A one-dimensional mixture of one Bose gas and two Fermi gases with contact repulsion

Spinless particles fill an infinite line, with ħ = 1, total density 1 and pair potentials λc δ(x − x′). We bound the ground-state energy per particle, E, at λ = 0.02, 0.2, 0.5 and 5.

Species | Density | Mass | c with A | c with B | c with C
A (boson) | 0.2 | 1 | 6 | 6 | 0
B (fermion) | 0.1 | 4 | 6 | – | 3
C (fermion) | 0.7 | 5 | 0 | 3 | –

Bounds on E and e(γ) are rounded outwards (lower ones down, upper ones up). Gaps come from the printed numbers.

A Lieb–Liniger gas of density n, inverse mass μ and coupling g has the energy density μn³e(γ)/2, with γ = g/(μn). Here e rises from γ at weak coupling to π²/3, and is enclosed from its integral equation, at the unrounded γ. The lowest state of any symmetry is bosonic, so this is a lower bound for any set of species that share μ and g. Split H into such pieces, where the μ's of those that hold a species add to at most its 1/mass, and the g's of those that hold a pair to at most its λc. The pieces' energies add to a lower bound. Like fermions never meet, so their coupling counts as ∞.

λ | Piece | n | μ | g | γ | e(γ) ≥ | Energy
0.02 | AB | 0.3 | 0.246 | 0.115 | 1.56 | 0.8857 | 0.00294
0.02 | BC | 0.8 | 0.00385 | 0.06 | 19.5 | 2.711 | 0.00267
0.02 | A | 0.2 | 0.754 | 0.005 | 0.0332 | 0.03066 | 0.00009
0.02 | B | 0.1 | 0.00015 | ∞ | ∞ | 3.289 | 2×10⁻⁷
0.02 | C | 0.7 | 0.19615 | ∞ | ∞ | 3.289 | 0.11064
So E ≥ 0.1163. Unused coupling: AB 0.005.
0.2 | AB | 0.3 | 0.214 | 0.55 | 8.57 | 2.198 | 0.0064
0.2 | BC | 0.8 | 0.0359 | 0.6 | 20.9 | 2.744 | 0.0252
0.2 | A | 0.2 | 0.786 | 0.65 | 4.13 | 1.611 | 0.0051
0.2 | B | 0.1 | 0.0001 | ∞ | ∞ | 3.289 | 2×10⁻⁷
0.2 | C | 0.7 | 0.1641 | ∞ | ∞ | 3.289 | 0.0926
So E ≥ 0.129. Unused coupling: AB 0.65.
0.5 | AB | 0.3 | 0.16 | 0.98 | 20.4 | 2.734 | 0.0059
0.5 | BC | 0.8 | 0.0899 | 1.5 | 20.9 | 2.744 | 0.0632
0.5 | A | 0.2 | 0.84 | 2.02 | 12.0 | 2.435 | 0.0082
0.5 | B | 0.1 | 0.0001 | ∞ | ∞ | 3.289 | 2×10⁻⁷
0.5 | C | 0.7 | 0.1101 | ∞ | ∞ | 3.289 | 0.0621
So E ≥ 0.139. Unused coupling: AB 2.02.
5 | AB | 0.3 | 0.05 | 3.2 | 213 | 3.2290 | 0.00218
5 | BC | 0.8 | 0.2 | 15 | 93.8 | 3.1539 | 0.16148
5 | A | 0.2 | 0.95 | 26.8 | 141 | 3.1985 | 0.01215
So E ≥ 0.1758. Unused coupling: AB 26.8.

From above, a group of species shares one Lieb–Liniger wavefunction, with μ averaged over its particles and g over its pairs. Groups that overlap are independent, and add the mean field λc n n′ for each two of their species. Separate domains divide the line; n is then the density inside one, and its energy is weighted by its share.

λ | Group | Domain (share) | n | μ | g | γ | e(γ) ≤ | Energy
0.02 | A | 1 (1) | 0.2 | 1 | 0.12 | 0.600 | 0.4259 | 0.00170
0.02 | B | 1 (1) | 0.1 | 0.25 | ∞ | ∞ | 3.290 | 0.00041
0.02 | C | 1 (1) | 0.7 | 0.2 | ∞ | ∞ | 3.290 | 0.11285
Mean field adds 0.00660, so E ≤ 0.1216.
0.2 | A | 1 (0.87) | 20/87 | 1 | 1.2 | 5.22 | 1.805 | 0.0095
0.2 | C | 1 (0.87) | 70/87 | 0.2 | ∞ | ∞ | 3.290 | 0.1491
0.2 | B | 2 (0.13) | 10/13 | 0.25 | ∞ | ∞ | 3.290 | 0.0243
So E ≤ 0.183.
0.5 | A | 1 (0.87) | 20/87 | 1 | 3 | 13.1 | 2.489 | 0.0132
0.5 | C | 1 (0.87) | 70/87 | 0.2 | ∞ | ∞ | 3.290 | 0.1491
0.5 | B | 2 (0.13) | 10/13 | 0.25 | ∞ | ∞ | 3.290 | 0.0243
So E ≤ 0.187.
5 | A | 1 (0.87) | 20/87 | 1 | 30 | 131 | 3.192 | 0.01687
5 | C | 1 (0.87) | 70/87 | 0.2 | ∞ | ∞ | 3.290 | 0.14909
5 | B | 2 (0.13) | 10/13 | 0.25 | ∞ | ∞ | 3.290 | 0.02433
So E ≤ 0.1903.

Method | λ = 0.02 | λ = 0.2 | λ = 0.5 | λ = 5
E ≥, pieces of one species (0.02 s per λ) | 0.1149 | 0.120 | 0.123 | 0.1260
E ≥, pieces of up to two species (0.04 s) | 0.1163 | 0.129 | 0.139 | 0.1758
E ≥, pieces of up to three species (0.04 s) | 0.1163 | 0.129 | 0.139 | 0.1758
E ≤, all independent | 0.1216 | 0.187 | 0.289 | 1.7761
E ≤, one group | 0.6005 | 0.601 | 0.601 | 0.6005
E ≤, all apart | 0.2320 | 0.342 | 0.404 | 0.4874
E ≤, best grouping | 0.1216 | 0.183 | 0.187 | 0.1903
best gap/upper bound | 4.4% | 30% | 26% | 7.6%